Casimir bounds for Cr₁₆ as a 16-site fragment of the square lattice

All 16 sites are Cr³⁺ (s = 3/2). H = Σ J Sᵢ·Sⱼ over 23 bonds (model values, cm⁻¹):
J = 20 on 1–2, 1–5, 2–3, 3–7, 4–5, 6–11, 7–8, 9–10, 10–14, 12–13, 12–16, 14–15, 15–16
J = 4 on 2–6, 4–9, 5–6, 5–10, 6–7, 7–12, 8–13, 10–11, 11–12, 11–15
Bound E₀, the lowest of its 4.3×10⁹ energies, by splitting H into solvable pieces.

Bounds are rounded outwards (lower ones down, upper ones up). Gaps, the slack and its shares come from the printed numbers.

If H is a sum of pieces, E₀ is at least the sum of their lowest eigenvalues. S(A) sums the spins on the sites A, so S(A)² = Σ s(s+1) + 2Σ Sᵢ·Sⱼ. Two such spins of sizes a and b, coupled to c (written a ⊗ b → c), have S(A)·S(B) = [c(c+1) − a(a+1) − b(b+1)]/2. Images are under the 4 symmetries generated by (1 3)(4 8)(5 7)(9 13)(10 12)(14 16) and (1 14)(2 15)(3 16)(4 9)(5 10)(6 11)(7 12)(8 13).

Minimizing each bond, E₀ ≥ −13×20×(3/2)×(3/2 + 1) − 10×4×(3/2)×(3/2 + 1) = −1125. That would need S₅·S(1,4,6,10) = −4×3.75 = −15, below its minimum −10.5.

A star is a site with some of its neighbours. A linear program shares the couplings among stars:
  4 S₂·S(1,3,6) ≥ −4×(3/2)×(9/2 + 1) = −33; likewise S₁₅·S(11,14,16)
  4 S₅·S(1,4,6) ≥ −4×(3/2)×(9/2 + 1) = −33; likewise S₇·S(3,6,8), S₁₀·S(9,11,14) and S₁₂·S(11,13,16)
  2 S₅·S(1,4,10) ≥ −2×(3/2)×(9/2 + 1) = −16.5; likewise S₇·S(3,8,12), S₁₀·S(5,9,14) and S₁₂·S(7,13,16)
  2 S₁·S(2,5) ≥ −2×(3/2)×(3 + 1) = −12; likewise S₃·S(2,7), S₁₄·S(10,15) and S₁₆·S(12,15)
  14 S₂·S(1,3) ≥ −14×(3/2)×(3 + 1) = −84; likewise S₁₅·S(14,16)
  2 S₄·S(5,9) ≥ −2×(3/2)×(3 + 1) = −12; likewise S₈·S(7,13), S₉·S(4,10) and S₁₃·S(8,12)
  12 S₅·S(1,4) ≥ −12×(3/2)×(3 + 1) = −72; likewise S₇·S(3,8), S₁₀·S(9,14) and S₁₂·S(13,16)
  20 S₆·S₁₁ ≥ −20×(3/2)×(3/2 + 1) = −75
Pairs in several pieces get their full J: 14 + 4 + 2 = 20 on 1–2; 12 + 4 + 2×2 = 20 on 1–5, 4–5; 2×2 = 4 on 4–9, 5–10 (and pairs equivalent by symmetry). So E₀ ≥ −2×33 − 4×33 − 4×16.5 − 4×12 − 2×84 − 4×12 − 4×72 − 75 = −891. Bicliques such as S(1,6)·S(2,5) gain nothing.

Any state's mean energy bounds E₀ from above. A collinear state with 2, 5, 7, 9, 11, 13, 14, 16 down satisfies every bond and gives −13×45 − 10×9 = −675. In a coupled state Sᵢ acts as gᵢS(A) (projection theorem), with g = 1 at first. Joining A to B adds the energy K times the product S(A)·S(B), where K = Σ J gᵢgⱼ over the bonds between them:
  Align S(1,4) to 3: g = 1/2.
  Align S(3,8) to 3: g = 1/2.
  Align S(9,14) to 3: g = 1/2.
  S(9,14) with S₁₀, 3 ⊗ 3/2 → 3/2: product (3.75 − 12 − 3.75)/2 = −6, K = 2×20×(1/2) = 20, energy −120; g scales by (12 − 6)/3.75 = 8/5 and −3/5.
  S(9,10,14) with S₁₆, 3/2 ⊗ 3/2 → 3: product (12 − 3.75 − 3.75)/2 = 2.25, K = 0, energy 0; g scales by 1/2 and 1/2.
  S(3,8) with S₇, 3 ⊗ 3/2 → 3/2: product (3.75 − 12 − 3.75)/2 = −6, K = 2×20×(1/2) = 20, energy −120; g scales by (12 − 6)/3.75 = 8/5 and −3/5.
  S(1,4) with S₅, 3 ⊗ 3/2 → 3/2: product (3.75 − 12 − 3.75)/2 = −6, K = 2×20×(1/2) = 20, energy −120; g scales by (12 − 6)/3.75 = 8/5 and −3/5.
  S(1,4,5) with S(3,7,8), 3/2 ⊗ 3/2 → 3: product (12 − 3.75 − 3.75)/2 = 2.25, K = 0, energy 0; g scales by 1/2 and 1/2.
  S(9,10,14,16) with S₁₅, 3 ⊗ 3/2 → 3/2: product (3.75 − 12 − 3.75)/2 = −6, K = 20×(2/5) + 20×(1/2) = 18, energy −108; g scales by (12 − 6)/3.75 = 8/5 and −3/5.
  S(1,3,4,5,7,8) with S₂, 3 ⊗ 3/2 → 3/2: product (3.75 − 12 − 3.75)/2 = −6, K = 2×20×(2/5) = 16, energy −96; g scales by (12 − 6)/3.75 = 8/5 and −3/5.
  S(9,10,14,15,16) with S₁₃, 3/2 ⊗ 3/2 → 3: product (12 − 3.75 − 3.75)/2 = 2.25, K = 0, energy 0; g scales by 1/2 and 1/2.
  S(9,10,13,14,15,16) with S₁₂, 3 ⊗ 3/2 → 3/2: product (3.75 − 12 − 3.75)/2 = −6, K = 20×(1/2) + 20×(2/5) = 18, energy −108; g scales by (12 − 6)/3.75 = 8/5 and −3/5.
  S(1…5,7,8) with S₆, 3/2 ⊗ 3/2 → 3: product (12 − 3.75 − 3.75)/2 = 2.25, K = 4×(−3/5) + 2×4×(−12/25) = −6.24, energy −14.04; g scales by 1/2 and 1/2.
  S(9,10,12…16) with S₁₁, 3/2 ⊗ 3/2 → 3: product (12 − 3.75 − 3.75)/2 = 2.25, K = 4×(−48/125) + 4×(−3/5) + 4×(−12/25) = −5.856, energy −13.176; g scales by 1/2 and 1/2.
  S(1…8) with S(9…16), 3 ⊗ 3 → 0: product (0 − 12 − 12)/2 = −12, K = 4×(32/125)×(8/25) + 4×(−6/25)×(−24/125) + 20×(1/2)×(1/2) + 4×(−3/10)×(−6/25) + 4×(8/25)×(2/5) = 6.312, energy −75.744.
So E₀ ≤ −3×120 − 2×108 − 96 − 14.04 − 13.176 − 75.744 = −774.96, with S = 0.

method | certified E₀ | relative gap to −828.28
23 bonds | ≥ −1125.00 | 36%
+ 82 stars | ≥ −891.00 | 7.6%
+ 8 bicliques | ≥ −891.00 | 7.6%
+ mixtures of S(A)², S(B)², S(A)·S(B) on pairs, ≤ 6 connected sites, stars or bicliques (0.7 s) | ≥ −891.00 | 7.6%
SDP, ⟨O†O⟩ ≥ 0 for O linear in the spins (37 moments, <0.1 s) | ≥ −1125.01 | 36%
SDP, O quadratic (1931 moments, 6 s) | ≥ −833.09 | 0.58%
collinear | ≤ −675.00 | 19%
coupled | ≤ −774.96 | 6.4%
matrix-product state (80 multiplets kept, S = 0, 2 s) | ≤ −828.28 | 0

Uncertified ⟨Sᵢ·Sⱼ⟩, averaged over images, in the matrix-product state (coupled state in brackets): −2.83 (−2.55) on 1–2, −2.73 (−2.85) on 1–5, −1.86 (−1.22) on 2–6, −3.02 (−3.00) on 4–5, −2.42 (−1.26) on 4–9, −1.80 (−1.09) on 5–6, −1.72 (−0.71) on 5–10, −3.27 (−3.00) on 6–11. The last split's slack, −828.28 + 891 = 62.72, divides among its pieces by how far their means in that state (from unrounded correlations) exceed their minima:
piece | mean | minimum | share with images
12 S₅·S(1,4) | −69.0 | −72 | 19%
4 S₅·S(1,4,6) | −30.2 | −33 | 18%
20 S₆·S₁₁ | −65.3 | −75 | 15%
14 S₂·S(1,3) | −79.2 | −84 | 15%
2 S₅·S(1,4,10) | −14.94 | −16.5 | 10%
4 S₂·S(1,3,6) | −30.1 | −33 | 9%
2 S₄·S(5,9) | −10.87 | −12 | 7%
2 S₁·S(2,5) | −11.12 | −12 | 6%
Rounding makes the shares total 99%.